Ground-state bootstrap of an anharmonic well in a magnetic field

A spinless particle of unit mass and charge moves in ℝ², with ħ = 1, in a uniform field B = 4 across the plane. H = ½(p − A)² + V, with A = ½B(−y, x) and
  V = (x² − 1)² + 0.5(y − x²/4)².
Bound the ground energy E₀ on both sides.

Bounds, including those on trial energies, are rounded outwards (lower ones down, upper ones up). Widths, growth factors and percentages come from the printed numbers, and keep two significant digits.

Expanded,
  H = 0.5p_x² + 0.5p_y² − 2xp_y + 2yp_x + 1.03125x⁴ − 0.25x²y + 2.5y² + 1.
Means are averaged over the symmetry x → −x with complex conjugation. The equations of motion are
  i[H, x] = p_x + 2y
  i[H, y] = p_y − 2x
  i[H, p_x] = 2p_y − 4.125x³ + 0.5xy
  i[H, p_y] = −2p_x + 0.25x² − 5y
and stationarity gives
  O = x: ⟨p_x⟩ + 2⟨y⟩ = 0
  O = p_y: −2⟨p_x⟩ + 0.25⟨x²⟩ − 5⟨y⟩ = 0
  O = xy: ⟨xp_y⟩ + ⟨yp_x⟩ − 2⟨x²⟩ + 2⟨y²⟩ = 0
  O = xp_x: ⟨p_x²⟩ + 2⟨xp_y⟩ + 2⟨yp_x⟩ − 4.125⟨x⁴⟩ + 0.5⟨x²y⟩ = 0
  O = yp_y: ⟨p_y²⟩ − 2⟨xp_y⟩ − 2⟨yp_x⟩ + 0.25⟨x²y⟩ − 5⟨y²⟩ = 0
No operator lowers the ground energy, so ⟨O†[H, O]⟩ ≥ 0:
  O = x − iy: −⟨xp_y⟩ + ⟨yp_x⟩ + 2⟨x²⟩ + 2⟨y²⟩ + 1 ≥ 0
  O = p_x + ip_y: (−32⟨p_x²⟩ − 32⟨p_y²⟩ + 66⟨x³p_y⟩ + 4⟨x²p_x⟩ − 8⟨xyp_y⟩ − 80⟨yp_x⟩ + 99⟨x²⟩ − 4⟨y⟩ + 40)/16 ≥ 0
  O = p_x − ip_y: (32⟨p_x²⟩ + 32⟨p_y²⟩ − 66⟨x³p_y⟩ − 4⟨x²p_x⟩ + 8⟨xyp_y⟩ + 80⟨yp_x⟩ + 99⟨x²⟩ − 4⟨y⟩ + 40)/16 ≥ 0
  O = p_x − ix: (−16⟨p_x²⟩ + 32⟨xp_y⟩ − 32⟨yp_x⟩ − 66⟨x⁴⟩ + 8⟨x²y⟩ + 99⟨x²⟩ − 4⟨y⟩ + 8)/16 ≥ 0
  O = p_y − iy: −⟨p_y²⟩ + 2⟨xp_y⟩ − 2⟨yp_x⟩ + 0.25⟨x²y⟩ − 5⟨y²⟩ + 3 ≥ 0
Products of x and p are Weyl-ordered.

The lowest Landau level and V ≥ 0 give E₀ ≥ 2. With mixed moments, H equals 2 + v†Gv, where the positive pivots of G's Gaussian elimination show that it is a sum of squares:
  v = (ip_y, p_x, y, x², ix, 1), G = [0.5, 0.479, 1.09, −0.034, −1, 0; 0.479, 0.5, 1, 0, −0.979, 0; 1.09, 1, 2.5, −0.125, −2.16, 0; −0.034, 0, −0.125, 1.03125, 0.052, −1.01; −1, −0.979, −2.16, 0.052, 2.02, 0; 0, 0, 0, −1.01, 0, 1.069], pivots ≈ 0.50, 0.041, 0.076, 1.0, 0.0092, 0.049
So E₀ ≥ 2.

By themselves, squares O†O with O above weight 2 add nothing, since their leading terms can't cancel. They count in the rows that impose both ⟨O†O⟩ ≥ 0 and ⟨O†[H, O]⟩ ≥ 0. The weights are 1 for x and 2 for y and each momentum. The table has the least and greatest ⟨H⟩ that the constraints allow, for all O up to a weight, from exactly checked semidefinite duals. The width between them is relative to E₀ − min V ≈ 2.64.

constraints | free moments | lower | upper | width | seconds
squares only | 11 | 2.06 | none | — | 0.01
both, weight 2 | 5 | 2.06 | 2.78 | 0.27 | 0.03
both, weight 3 | 11 | 2.559 | 2.78 | 0.084 | 0.03
both, weight 4 | 19 | 2.6340 | 2.685 | 0.019 | 0.1
both, weight 5 | 34 | 2.63699 | 2.655 | 0.0068 | 0.3
both, weight 6 | 46 | 2.6377812 | 2.63803 | 9.4×10⁻⁵ | 2
both, weight 7 | 74 | 2.63778343 | 2.6377863 | 1.1×10⁻⁶ | 7
both, weight 8 | 90 | 2.63778360 | 2.63778361 | 3.8×10⁻⁹ | 74

A trial state with 46 oscillator states a mode gives E₀ ≤ 2.63778361. With constraints left out at weight 5, each bound's distance from the opposite end of the best interval, [2.63778360, 2.63778361], grows by the factor in brackets:

restriction | lower | upper
momenta appear in no product | 2.37 (×340) | 2.78 (×8.3)
no product of two momenta | 2.620 (×22) | 2.682 (×2.6)
no O above weight 2 mixes variables | 2.615 (×29) | 2.715 (×4.5)
⟨O†[H, O]⟩ ≥ 0 only to weight 4, stationarity kept | 2.6340 (×4.8) | 2.685 (×2.7)
⟨O†O⟩ only to weight 4 | 2.6358 (×2.5) | 2.665 (×1.6)

With ⟨H⟩ at most the trial state's energy, the constraints bound other means, beside uncertified values.

mean of | certified at weight 5 | an optimum with squares only
L = xp_y − yp_x | [0.945, 1.018] | 1.45
x² + y² | [0.900, 0.932] | 1.20
y | [0.1599, 0.1643] | 0.25
x² − y² | [0.3791, 0.3830] | 0.80
(x² + y²)² | [1.417, 1.480] | not fixed

The trial states (x + iy)ᵐ exp(−(x² + y²)/4v) have energies
  m = 0: 0.25/v + 1 + 2.5v + 3.09375v² ≤ 2.819 at v = 0.25
  m = 1: 0.5/v − 1 + 5v + 9.28125v² ≤ 2.815 at v = 0.23
  m = 2: 0.75/v − 3 + 7.5v + 18.5625v² ≤ 2.958 at v = 0.22
At B = 0, weight 5 and a trial state put the ground energy in [1.378564, 1.378566], so the diamagnetic shift is in [1.25921760, 1.25921961]. Keeping the zero-field state adds B²⟨x² + y²⟩/8 ≈ 2.197, which is 74% above the shift's upper bound. In other fields, at weight 5:

B | E₀ | ⟨xp_y − yp_x⟩
2 | [1.8154, 1.8172] | [0.1288, 0.1372]
6 | [3.497, 3.533] | [1.90, 2.32]
8 | [4.399, 4.438] | [3.01, 3.39]